Choosing moments to bound the energy of an 11-site piece of the triangular lattice in the attractive Hubbard model

The sites, with one orbital each, lie on a triangular grid:

       1
 2   3   4       5   6
       7   8   9  10
            11

The 16 nearest-neighbour bonds are 2–3–4, 5–6, 7–8–9–10, 1–3, 1–4, 3–7, 4–7, 4–8, 5–9, 5–10, 6–10, 8–11 and 9–11. The Hamiltonian is H = −t Σ hᵢⱼ + U Σ nᵢ↑nᵢ↓, where hᵢⱼ = Σσ (c†ᵢσ cⱼσ + h.c.) hops along a bond. Here t = −1 and U = −2, so energies are in units of |t|.

E₀ is the lowest energy of this finite lattice model with six electrons. Which of 11 families of constraints raise a lower bound on it most?

Bounds are rounded outwards (lower ones down, upper ones up), and in the table of candidates, shares between 1.5% and 2% are rounded down. Unless stated otherwise, gaps and percentages come from the printed numbers.

The one-electron levels are −2.0590, −1.7638, −1.5445, −1 (twice), −0.5548, 0.1218, 0.4097, 1.4984, 2.6553 and 3.2369, so six free electrons close a shell below a gap of 0.5445, at a total of −10.73. With the interaction, the best determinant found gives E₀ ≤ −12.9659, and a Lanczos vector of spin 0 over 27,225 determinants gives E₀ ≤ −13.3892. Their difference, 0.4233, serves as the correlation energy.

A ground state makes the matrix ⟨A†B⟩ positive semidefinite for A, B in any list of operators, and has ⟨A†(Σnᵢ − 6)⟩ = 0, so the least ⟨H⟩ under these conditions is a lower bound. The first list has 1, cᵢσ, nᵢ, nᵢ↑nᵢ↓, cᵢ↑cᵢ↓, the spins Sᵢ and their adjoints. Averaging over spin rotations and the symmetry (5↔10) leaves 341 unknown moments, and the bound is −16.7347, which up to rounding is the free value plus U for three pairs. No state has the optimal moments found. They make site 4 empty, single and double with probabilities p₀ = 0.553, p₁ = 0.000 and p₂ = 0.447, for which Cauchy–Schwarz limits √(⟨h₁₄⟩² + ⟨h₃₄⟩² + ⟨h₄₇⟩² + ⟨h₄₈⟩²) to √(8p₁)(√p₀ + √p₂) = 0.00, yet they have √(1.141² + 0.052² + 0.340² + 1.369²) = 1.82.

At site 5 the equations of motion are
  [c₅↑, H] = c₆↑ + c₉↑ + c₁₀↑ − 2n₅↓c₅↑,
  [n₅↓c₅↑, H] = −2n₅↓c₅↑ + (n₅↓c₆↑ − S⁻₅c₆↓ + c†₆↓c₅↑c₅↓) + (n₅↓c₉↑ − S⁻₅c₉↓ + c†₉↓c₅↑c₅↓) + (n₅↓c₁₀↑ − S⁻₅c₁₀↓ + c†₁₀↓c₅↑c₅↓).
They suggest some of these 11 candidates, each taken together with adjoints, spin-rotated images and i ↔ j:
- Hubbard operators: nᵢ↓cᵢ↑ on the 11 sites
- bond hops: c†ᵢσ cⱼσ′ on the 16 bonds
- bond pairs: cᵢσ cⱼσ′ on the 16 bonds
- spin-dressed electrons: Sᶻᵢcⱼ↑ + S⁻ᵢcⱼ↓ on the 16 bonds
- charge-dressed electrons: nᵢcⱼ↑ on the 16 bonds
- pair-dressed holes: c†ⱼ↓cᵢ↑cᵢ↓ on the 16 bonds
- electron triples: cᵢ↑cᵢ↓cⱼ↑ on the 16 bonds
- distant spin dressings: Sᶻᵢcₖ↑ + S⁻ᵢcₖ↓ on the 15 pairs i, k two bonds apart
- distant hops: c†ᵢσ cₖσ′ on the 15 pairs i, k two bonds apart
- two-site density matrices: ρ ⪰ 0 on the 16 bonds
- stationarity conditions: ⟨[H, A†B]⟩ = 0, true of any eigenstate, for A and B of the form cᵢ↑ or nᵢ↓cᵢ↑

Each round tries every candidate left. The table gives the share of the remaining gap that it closes, and the best is kept. A row ends when its family is kept, and too large means over 3500 moments. We stop after six rounds. Figures for sets whose bounds aren't printed use unrounded values.

candidate | round 1 | round 2 | round 3 | round 4 | round 5 | round 6
Hubbard operators | 86%
bond hops | 82% | 25% | 18% | 3%
bond pairs | 0% | 0% | <0.1% | 1% | 3% | 4%
spin-dressed electrons | 50% | 41% | 48% | too large | too large | too large
charge-dressed electrons | 0% | 51%
pair-dressed holes | 0% | 26% | 60%
electron triples | 0% | 0% | 0.4% | 2% | 1.6% | 1.6%
distant spin dressings | 24% | 4% | 10% | too large | too large | too large
distant hops | 27% | 0% | 1% | 1% | too large | too large
two-site density matrices | 40% | 16% | 10% | 0.4% | 1% | 1%
stationarity conditions | 0% | 4% | 2% | 2% | 3%

round | added | moments | largest block | seconds for the kept set | E₀ ≥ | gap/correlation energy
1 | Hubbard operators | 478 | 20 | 0.1 | −13.8470 | 108%
2 | charge-dressed electrons | 1199 | 47 | 1.5 | −13.6116 | 53%
3 | pair-dressed holes | 2384 | 74 | 6.1 | −13.4779 | 21%
4 | bond hops | 2907 | 74 | 11 | −13.4751 | 20%
5 | stationarity conditions | 3011 | 74 | 15 | −13.4722 | 20%
6 | bond pairs | 3185 | 74 | 16 | −13.4689 | 19%

The charge-dressed electrons work together with the Hubbard operators: they raise the bound by under 0.001 in round 1, but by 0.2354 in round 2. Once the Hubbard operators are in, the gain from bond hops falls from 2.754 to 0.114. Leaving one family out of the final set multiplies its gap by 2.3 (Hubbard operators), 1.59 (charge-dressed electrons), 2.0 (pair-dressed holes), 1.06 (bond hops), 1.05 (stationarity conditions) and 1.04 (bond pairs).

Here are some uncertified moments of the optima found, beside the symmetry-averaged trial state's.

moment | round 1 | round 2 | round 6 | trial state
⟨n₁⟩ | 0.455 | 0.517 | 0.530 | 0.536
⟨n₂⟩ | 0.173 | 0.167 | 0.166 | 0.164
⟨n₃⟩ | 0.878 | 0.888 | 0.908 | 0.900
⟨n₄⟩ | 0.952 | 0.973 | 1.063 | 1.099
⟨n₅⟩ | 0.337 | 0.299 | 0.245 | 0.251
⟨n₁↑n₁↓⟩ | 0.120 | 0.139 | 0.136 | 0.129
⟨n₂↑n₂↓⟩ | 0.024 | 0.025 | 0.024 | 0.021
⟨n₃↑n₃↓⟩ | 0.312 | 0.289 | 0.289 | 0.275
⟨n₄↑n₄↓⟩ | 0.364 | 0.349 | 0.377 | 0.380
⟨n₅↑n₅↓⟩ | 0.112 | 0.084 | 0.054 | 0.054
⟨h₁₃⟩ | −0.727 | −0.788 | −0.784 | −0.784
⟨h₁₄⟩ | −0.858 | −0.922 | −0.990 | −1.034
⟨h₂₃⟩ | −0.763 | −0.735 | −0.744 | −0.740
⟨h₃₄⟩ | −0.379 | −0.317 | −0.319 | −0.306
⟨h₃₇⟩ | −0.961 | −1.057 | −1.079 | −1.110

The mean occupations per one-electron orbital, each rounded on its own, are:

level | round 1 | round 2 | round 6 | trial state
−2.0590 | 1.865 | 1.905 | 1.894 | 1.885
−1.7638 | 1.697 | 1.765 | 1.784 | 1.819
−1.5445 | 1.532 | 1.629 | 1.720 | 1.782
−1.0000 | 0.364 | 0.247 | 0.186 | 0.148
−0.5548 | 0.096 | 0.085 | 0.085 | 0.075
0.1218 | 0.032 | 0.041 | 0.047 | 0.046
0.4097 | 0.030 | 0.041 | 0.044 | 0.042
1.4984 | 0.008 | 0.014 | 0.019 | 0.019
2.6553 | 0.005 | 0.012 | 0.016 | 0.016
3.2369 | 0.006 | 0.014 | 0.019 | 0.018

With the multipliers checked in interval arithmetic, the families kept give −13.4689 ≤ E₀ ≤ −13.3892. For other values of U, here is the bracket with the first list and Hubbard operators, and the share of it that one more family closes.

U | −8 | 1 | 2 | 4 | 8 | 16
E₀ ≤ | −27.301 | −9.904 | −9.318 | −8.601 | −8.188 | −7.962
E₀ ≥ | −28.265 | −10.061 | −9.789 | −9.592 | −9.494 | −9.441
bond hops | 14% | 32% | 38% | 33% | 32% | 30%
bond pairs | 0% | 0% | 1% | 1% | 0.5% | 1%
spin-dressed electrons | 24% | 73% | 71% | 60% | 61% | 61%
charge-dressed electrons | 64% | 50% | 40% | 28% | 28% | 28%
pair-dressed holes | 24% | 26% | 21% | 11% | 5% | 3%
electron triples | 0% | 0% | 0% | 0% | 0% | 0%
distant spin dressings | 2% | 22% | 20% | 17% | 16% | 16%
distant hops | 0% | 0% | 0% | 0% | 0% | 0%
two-site density matrices | 16% | 8% | 10% | 4% | 2% | 2%
stationarity conditions | 5% | 5% | 6% | 7% | 6% | 5%